Truncating the repulsion without losing the lower bound

Example 1: the molecule C₂H₆ClNS (SMILES CN(S)CCl) with its C4–H11 bond stretched to 1.50 Å, in the valence orbitals of 6-31G

The molecule C₂H₆ClNS (SMILES CN(S)CCl, with its heavy atoms numbered from the left), with its C4–H11 bond stretched from 1.09 to 1.50 Å. Its nuclei are fixed at these points, in Å:
C1 −0.421 −1.656 −0.691
N 0.437 −0.491 −0.632
S −0.077 0.839 −1.578
C4 0.966 −0.174 0.619
Cl −0.319 0.333 1.852
H6 −1.331 −1.526 −0.095
H7 0.129 −2.518 −0.316
H8 −0.694 −1.831 −1.729
H9 −1.124 1.253 −0.836
H10 1.453 −1.039 1.069
H11 1.898 0.997 0.524
We keep 32 electrons in 26 localized RHF/6-31G valence orbitals, freeze 26 core electrons and leave out everything beyond the span of the intrinsic atomic orbitals (built on a minimal ANO-RCC basis). Filled in Hartree–Fock: 1 = σ(C1–N), 2 = σ(C1–H6), 3 = σ(C1–H7), 4 = σ(C1–H8), 5 = sp(N), 6 = σ(N–S), 7 = σ(N–C4), 8 = sp(S), 9 = p(S), 10 = σ(S–H9), 11 = σ(C4–Cl), 12 = σ(C4–H10), 13 = σ(C4–H11), 14 = s(Cl), 15 = p(Cl), 16 = p′(Cl). Empty: 17 = σ*(C1–N), 18 = σ*(C1–H6), 19 = σ*(C1–H7), 20 = σ*(C1–H8), 21 = σ*(N–S), 22 = σ*(N–C4), 23 = σ*(S–H9), 24 = σ*(C4–Cl), 25 = σ*(C4–H10), 26 = σ*(C4–H11).

H is the Hamiltonian in these orbitals, defined by its integrals rounded to doubles, and E₀ is its lowest singlet energy, in this finite basis and not the continuum. Energies are in millihartree, measured from the Hartree–Fock energy, rounded to −990.44824 hartree. Hartree–Fock means the solution that our iterations reach, which need not be the lowest. Bounds are proved, rounding errors included, and other numbers are only computed. The bounds are rounded outwards, and the windows between them come from the printed numbers. A solve can stop short of its optimum, usually by under 0.1 millihartree, so two solves of the same program can differ slightly.

A lower bound comes from a semidefinite program that writes H minus the bound as a sum of squares, plus terms that vanish at this electron number and spin. The P, Q and G conditions supply the squares O†O in which O is a sum of terms a_p a_q (P), of terms a†_p a†_q (Q), or of terms a†_p a_q and a constant (G). The T2′ condition supplies (C + u)†(C + u) + (C + v)(C + v)†, whose three-body parts cancel. Here C is a sum of cubic terms a†_p a_q a_r, and u and v are sums of single annihilators. We use the doublet part of T2′, in which C has spin ½ and is a sum of terms E_pq a_r, where E_pq = a†_p↑ a_q↑ + a†_p↓ a_q↓. The dual program minimizes the energy over one- and two-electron density matrices that give the vanishing terms a zero mean and no allowed square a negative one. No real state need have these relaxed density matrices.

An upper bound comes from a trial state, for which we try two or more choices of orbitals and starting point, suggested by a rough solve with T2′, and keep the most promising. Apart from the bound, we compute the state's second-order perturbation correction, from a random sample of its terms if there are too many to sum.

A selected-CI trial state of about 1 million determinants in localized orbitals gives E₀ ≤ −256.1, and second-order perturbation theory would lower its energy by 1.3. P, Q and G give E₀ ≥ −344.0, so the window between the bounds is 87.9 wide. Adding T2′ gives E₀ ≥ −259.8, a window of 3.7.

Large calculations often approximate the integrals by a few factors, but simply dropping the rest could move the energy either way. Here is a truncation that can only lower it. As a matrix on the 26·27/2 = 351 pairs of orbitals, (pq|rs) is positive semidefinite, so it is a sum of products L_pq L_rs, with symmetric factors L. Let L̂ = Σ L_pq a†_p a_q, summed over spin. Each factor contributes ½L̂² to H, less a one-electron term that cancels the self-repulsion. We keep every one-electron term. But for all except the first k factors we replace ½L̂² by its tangent ℓL̂ − ½ℓ², which lowers H by the square ½(L̂ − ℓ)². We then bound what is left with P, Q, G and T2′.

With ℓ equal to the trial state's mean of L̂, the loss is, to first order, half the sum of the dropped factors' variances, unless the truncation brings another state down. Any orthogonal mixing of the factors gives the same integrals, so we compare four ways to choose them. For each we show some factors, with their largest elements L_pq in √hartree, and then truncate further and further.

Eigenvectors. Diagonalize the matrix (pq|rs) on ordered pairs, and take the largest eigenvalues first.
factor | largest elements | Σ L_pq² | variance in the trial state
1 | 0.69 at 7,7: σ(N–C4), σ(N–C4); 0.69 at 1,1; 0.68 at 22,22 | 7600 | 73
2 | 0.43 at 4,4: σ(C1–H8), σ(C1–H8); 0.42 at 20,20; 0.38 at 19,19 | 2400 | 180
3 | 0.40 at 6,6: σ(N–S), σ(N–S); 0.38 at 21,21; 0.32 at 5,5 | 1800 | 230
5 | 0.38 at 14,14: s(Cl), s(Cl); 0.31 at 15,15; 0.31 at 16,16 | 1200 | 230
21 | 0.18 at 16,14: p′(Cl), s(Cl); 0.13 at 15,14; −0.09 at 26,13 | 220 | 62
26 | 0.15 at 21,8: σ*(N–S), sp(S); 0.11 at 23,8; −0.10 at 8,6 | 190 | 110
33 | 0.05 at 26,24: σ*(C4–H11), σ*(C4–Cl); 0.05 at 24,13; −0.05 at 24,24 | 77 | 33
Keeping the first k:
k | largest error in an integral | half the dropped variance in Hartree–Fock | in the trial state | E₀ ≥ | loss
180 | 0.0012 | 0.040 | 0.040 | −259.9 | 0.1
114 | 0.033 | 1.0 | 0.99 | −260.8 | 1.0
75 | 1.7 | 20 | 20 | −279.4 | 19.6
55 | 7.1 | 49 | 53 | −313.1 | 53.3
40 | 34 | 190 | 190 | −455.1 | 195.3
25 | 42 | 490 | 470 | −745.7 | 485.9

Pivoted Cholesky. Each factor removes the largest remaining diagonal element (pq|pq).
factor | largest elements | Σ L_pq² | variance in the trial state
1 | 0.88 at 7,7: σ(N–C4), σ(N–C4); 0.79 at 22,22; 0.62 at 5,5 | 5200 | 160
2 | 0.79 at 4,4: σ(C1–H8), σ(C1–H8); 0.72 at 20,20; 0.44 at 19,19 | 2500 | 110
3 | 0.74 at 14,14: s(Cl), s(Cl); 0.61 at 16,16; 0.61 at 15,15 | 1900 | 100
5 | 0.68 at 12,12: σ(C4–H10), σ(C4–H10); 0.60 at 25,25; 0.23 at 26,26 | 1200 | 120
10 | 0.55 at 1,1: σ(C1–N), σ(C1–N); 0.39 at 17,17; 0.25 at 5,5 | 830 | 140
32 | 0.18 at 21,8: σ*(N–S), sp(S); 0.12 at 23,8; −0.10 at 8,6 | 130 | 81
37 | 0.17 at 5,1: sp(N), σ(C1–N); −0.12 at 17,5; 0.04 at 24,1 | 130 | 46
Keeping the first k:
k | largest error in an integral | half the dropped variance in Hartree–Fock | in the trial state | E₀ ≥ | loss
180 | 0.0030 | 0.11 | 0.11 | −259.9 | 0.1
114 | 0.083 | 2.5 | 2.5 | −262.3 | 2.5
75 | 2.6 | 35 | 35 | −295.3 | 35.5
55 | 12 | 240 | 230 | −496.0 | 236.2
40 | 22 | 500 | 490 | −757.7 | 497.9

Fluctuations in Hartree–Fock. Mix the factors so that their covariance matrix in Hartree–Fock is diagonal, and take the largest variance first. To break ties, we first add 10⁻⁴ times their overlap matrix Σ L_pq L′_pq.
factor | largest elements | Σ L_pq² | variance in the trial state
1 | 0.40 at 5,5: sp(N), sp(N); 0.34 at 22,7; 0.31 at 6,6 | 1300 | 440
2 | 0.33 at 22,22: σ*(N–C4), σ*(N–C4); 0.31 at 7,7; 0.28 at 24,24 | 1300 | 380
3 | 0.48 at 17,17: σ*(C1–N), σ*(C1–N); 0.47 at 1,1; 0.42 at 22,22 | 2100 | 360
5 | 0.26 at 25,25: σ*(C4–H10), σ*(C4–H10); 0.25 at 19,19; 0.23 at 3,3 | 570 | 210
6 | 0.25 at 18,18: σ*(C1–H6), σ*(C1–H6); −0.24 at 18,2; 0.22 at 2,2 | 490 | 200
21 | 0.20 at 14,14: s(Cl), s(Cl); −0.16 at 14,11; 0.16 at 24,14 | 390 | 77
38 | 0.03 at 20,3: σ*(C1–H8), σ(C1–H7); −0.03 at 19,4; −0.02 at 20,2 | 9.5 | 7.0
Keeping the first k:
k | largest error in an integral | half the dropped variance in Hartree–Fock | in the trial state | E₀ ≥ | loss
180 | 0.13 | under 0.001 | 0.064 | −259.9 | 0.1
114 | 9.9 | 0.091 | 3.8 | −263.8 | 4.0
75 | 140 | 2.8 | 11 | −272.0 | 12.2
55 | 320 | 15 | 27 | −288.4 | 28.6
40 | 360 | 42 | 57 | −321.0 | 61.2
25 | 400 | 220 | 230 | −506.9 | 247.1

Fluctuations in the trial state. Do the same with their covariance in the trial state.
factor | largest elements | Σ L_pq² | variance in the trial state
1 | 0.39 at 5,5: sp(N), sp(N); 0.32 at 22,7; −0.31 at 17,1 | 1300 | 440
2 | 0.38 at 17,17: σ*(C1–N), σ*(C1–N); 0.32 at 1,1; 0.25 at 4,4 | 1300 | 390
3 | 0.53 at 22,22: σ*(N–C4), σ*(N–C4); 0.51 at 7,7; 0.38 at 5,5 | 2100 | 350
5 | 0.27 at 19,19: σ*(C1–H7), σ*(C1–H7); 0.25 at 3,3; −0.24 at 19,3 | 590 | 210
6 | 0.25 at 20,20: σ*(C1–H8), σ*(C1–H8); −0.24 at 20,4; 0.22 at 18,2 | 460 | 200
46 | 0.23 at 15,14: p(Cl), s(Cl); −0.09 at 11,11; 0.07 at 16,14 | 150 | 4.7
50 | 0.12 at 19,19: σ*(C1–H7), σ*(C1–H7); 0.11 at 3,3; 0.11 at 13,13 | 130 | 3.7
Keeping the first k:
k | largest error in an integral | half the dropped variance in Hartree–Fock | in the trial state | E₀ ≥ | loss
180 | 0.069 | 0.0042 | 0.0097 | −259.9 | 0.1
114 | 6.0 | 0.25 | 0.37 | −260.2 | 0.4
75 | 240 | 4.8 | 7.0 | −267.0 | 7.2
55 | 310 | 17 | 25 | −286.2 | 26.4
40 | 360 | 43 | 57 | −320.4 | 60.6
25 | 400 | 220 | 230 | −506.1 | 246.3

The point ℓ can matter too. Any other choice adds ½ Σ (⟨L̂⟩ − ℓ)² to the first-order loss. Keeping 75 eigenvectors:
ℓ for each factor | that addition, in the trial state | E₀ ≥ | loss
its mean in the trial state | 0 | −279.4 | 19.6
its mean in Hartree–Fock | 0.0092 | −279.5 | 19.7
0 | 2.8 | −282.3 | 22.5

Among these tries, the fewest factors that still beat P, Q and G on the whole H are 40 for Hartree–Fock fluctuations, 40 for trial-state fluctuations, 55 for eigenvectors and 75 for Cholesky factors.

Example 2: the molecule CH₄BNS (SMILES NBC=S) with its N–B–C–S dihedral at 90°, in 6-31G

The definitions and methods carry over from above, with every symbol now referring to this example.

The molecule CH₄BNS (SMILES NBC=S), turned about its B–C bond so that the dihedral N–B–C–S is 90° (from 0°). Its nuclei are fixed at these points, in Å:
N −0.717 0.534 1.897
B 0.021 −0.431 1.253
C −0.25 −0.63 −0.28
S 0.541 0.172 −1.459
H5 −0.65 0.769 2.873
H6 −1.4 1.083 1.395
H7 0.815 −1.074 1.822
H8 −1.006 −1.338 −0.617
We keep 22 electrons in 40 localized RHF/6-31G orbitals, and freeze 16 core electrons. Filled in Hartree–Fock: 1 = σ(N–B), 2 = π(N–B), 3 = σ(N–H5), 4 = σ(N–H6), 5 = σ(B–C), 6 = σ(B–H7), 7 = σ(C–S), 8 = π(C–S), 9 = σ(C–H8), 10 = s(S), 11 = p(S). Empty: 12 = σ*(N–B), 13 = π*(N–B), 14 = σ*(N–H5), 15 = σ*(N–H6), 16 = σ*(B–C), 17 = σ*(B–H7), 18 = σ*(C–S), 19 = π*(C–S), 20 = σ*(C–H8). Outer (empty, and beyond the valence shells): 21–24 = s, px, py, pz on N; 25–28 = s, px, py, pz on B; 29–32 = s, px, py, pz on C; 33–36 = s, px, py, pz on S; 37 = s on H5; 38 = s on H6; 39 = s on H7; 40 = s on H8.

Energies are in millihartree, measured from the Hartree–Fock energy, rounded to −516.78380 hartree.

A selected-CI trial state of about 1 million determinants in localized orbitals gives E₀ ≤ −337.2, and second-order perturbation theory would lower its energy by 11.1. P, Q and G give E₀ ≥ −466.8, so the window between the bounds is 129.6 wide. Adding T2′ gives E₀ ≥ −352.4, a window of 15.2.

Eigenvectors.
factor | largest elements | Σ L_pq² | variance in the trial state
1 | 0.67 at 1,1: σ(N–B), σ(N–B); 0.64 at 12,12; 0.63 at 5,5 | 11000 | 92
2 | 0.47 at 3,3: σ(N–H5), σ(N–H5); 0.44 at 14,14; −0.42 at 7,7 | 4000 | 290
3 | 0.45 at 6,6: σ(B–H7), σ(B–H7); 0.44 at 17,17; −0.32 at 10,10 | 2200 | 290
5 | 0.36 at 37,37: outer s(H5), outer s(H5); 0.25 at 40,40; 0.24 at 14,14 | 1300 | 300
21 | 0.13 at 20,9: σ*(C–H8), σ(C–H8); 0.10 at 9,9; −0.07 at 18,5 | 290 | 120
60 | 0.07 at 24,2: outer pz(N), π(N–B); 0.04 at 23,3; 0.03 at 22,3 | 64 | 34
64 | 0.04 at 22,2: outer px(N), π(N–B); −0.04 at 23,23; 0.03 at 32,8 | 55 | 24
Keeping the first k:
k | largest error in an integral | half the dropped variance in Hartree–Fock | in the trial state | E₀ ≥ | loss
252 | 0.011 | 0.44 | 0.45 | −352.9 | 0.5
191 | 0.43 | 3.1 | 3.1 | −355.6 | 3.2
140 | 1.5 | 22 | 22 | −374.5 | 22.1
88 | 5.5 | 100 | 100 | −456.4 | 104.0
69 | 11 | 200 | 200 | −558.6 | 206.2
44 | 31 | 590 | 590 | −956.4 | 604.0

Pivoted Cholesky.
factor | largest elements | Σ L_pq² | variance in the trial state
1 | 0.88 at 1,1: σ(N–B), σ(N–B); 0.72 at 12,12; 0.64 at 2,2 | 7100 | 210
2 | 0.79 at 9,9: σ(C–H8), σ(C–H8); 0.73 at 20,20; 0.56 at 40,40 | 4200 | 190
3 | 0.69 at 10,10: s(S), s(S); 0.54 at 11,11; 0.43 at 33,33 | 2600 | 220
5 | 0.67 at 3,3: σ(N–H5), σ(N–H5); 0.58 at 14,14; 0.47 at 37,37 | 1900 | 170
24 | 0.23 at 10,8: s(S), π(C–S); −0.20 at 19,10; −0.14 at 35,33 | 350 | 120
33 | 0.20 at 34,34: outer px(S), outer px(S); 0.07 at 33,33; 0.06 at 11,8 | 110 | 26
55 | 0.14 at 8,7: π(C–S), σ(C–S); 0.10 at 19,18; −0.04 at 34,7 | 110 | 23
Keeping the first k:
k | largest error in an integral | half the dropped variance in Hartree–Fock | in the trial state | E₀ ≥ | loss
252 | 0.042 | 1.8 | 1.8 | −354.2 | 1.8
191 | 0.45 | 11 | 11 | −363.1 | 10.7
140 | 2.2 | 88 | 86 | −438.9 | 86.5
88 | 7.3 | 310 | 300 | −658.5 | 306.1
69 | 12 | 580 | 570 | −928.1 | 575.7

Fluctuations in Hartree–Fock.
factor | largest elements | Σ L_pq² | variance in the trial state
1 | 0.42 at 1,1: σ(N–B), σ(N–B); 0.40 at 2,2; 0.37 at 3,3 | 2500 | 590
2 | 0.40 at 5,5: σ(B–C), σ(B–C); 0.34 at 16,16; 0.33 at 9,9 | 2200 | 450
3 | 0.32 at 13,13: π*(N–B), π*(N–B); 0.32 at 12,12; 0.29 at 1,1 | 1700 | 350
5 | 0.34 at 38,38: outer s(H6), outer s(H6); 0.30 at 15,15; −0.29 at 37,37 | 1000 | 280
9 | 0.15 at 19,5: π*(C–S), σ(B–C); −0.15 at 31,29; 0.15 at 30,29 | 630 | 160
26 | 0.09 at 1,1: σ(N–B), σ(N–B); 0.07 at 12,12; 0.06 at 29,8 | 200 | 76
49 | 0.12 at 11,11: p(S), p(S); 0.09 at 36,36; 0.07 at 13,13 | 120 | 30
Keeping the first k:
k | largest error in an integral | half the dropped variance in Hartree–Fock | in the trial state | E₀ ≥ | loss
252 | 0.83 | 0.0027 | 0.20 | −352.7 | 0.3
191 | 15 | 0.052 | 1.1 | −353.7 | 1.3
140 | 37 | 1.0 | 3.5 | −356.4 | 4.0
88 | 210 | 23 | 30 | −383.9 | 31.5
69 | 230 | 77 | 89 | −445.7 | 93.3
44 | 280 | 350 | 370 | −743.4 | 391.0

Fluctuations in the trial state.
factor | largest elements | Σ L_pq² | variance in the trial state
1 | 0.41 at 1,1: σ(N–B), σ(N–B); 0.39 at 2,2; 0.36 at 3,3 | 2400 | 590
2 | 0.37 at 5,5: σ(B–C), σ(B–C); 0.32 at 19,19; 0.31 at 16,16 | 2000 | 460
3 | 0.36 at 13,13: π*(N–B), π*(N–B); 0.35 at 12,12; 0.35 at 16,16 | 1700 | 360
5 | 0.33 at 38,38: outer s(H6), outer s(H6); −0.29 at 37,37; 0.29 at 15,15 | 1000 | 290
40 | 0.06 at 39,39: outer s(H7), outer s(H7); −0.05 at 40,40; −0.05 at 13,6 | 130 | 43
63 | 0.09 at 36,36: outer pz(S), outer pz(S); −0.06 at 2,2; −0.05 at 22,22 | 100 | 17
69 | 0.07 at 8,8: π(C–S), π(C–S); −0.06 at 5,5; 0.05 at 19,19 | 70 | 13
Keeping the first k:
k | largest error in an integral | half the dropped variance in Hartree–Fock | in the trial state | E₀ ≥ | loss
252 | 0.35 | 0.021 | 0.052 | −352.5 | 0.1
191 | 2.5 | 0.19 | 0.41 | −352.9 | 0.5
140 | 23 | 1.4 | 2.7 | −355.4 | 3.0
88 | 210 | 23 | 29 | −383.1 | 30.7
69 | 230 | 78 | 88 | −444.4 | 92.0
44 | 280 | 350 | 370 | −741.5 | 389.1

The point ℓ can matter too. Keeping 191 eigenvectors:
ℓ for each factor | that addition, in the trial state | E₀ ≥ | loss
its mean in the trial state | 0 | −355.6 | 3.2
its mean in Hartree–Fock | 0.0013 | −355.6 | 3.2
0 | 0.41 | −356.0 | 3.6

Among these tries, the fewest factors that still beat P, Q and G on the whole H are 69 for Hartree–Fock fluctuations, 69 for trial-state fluctuations, 88 for eigenvectors and 140 for Cholesky factors.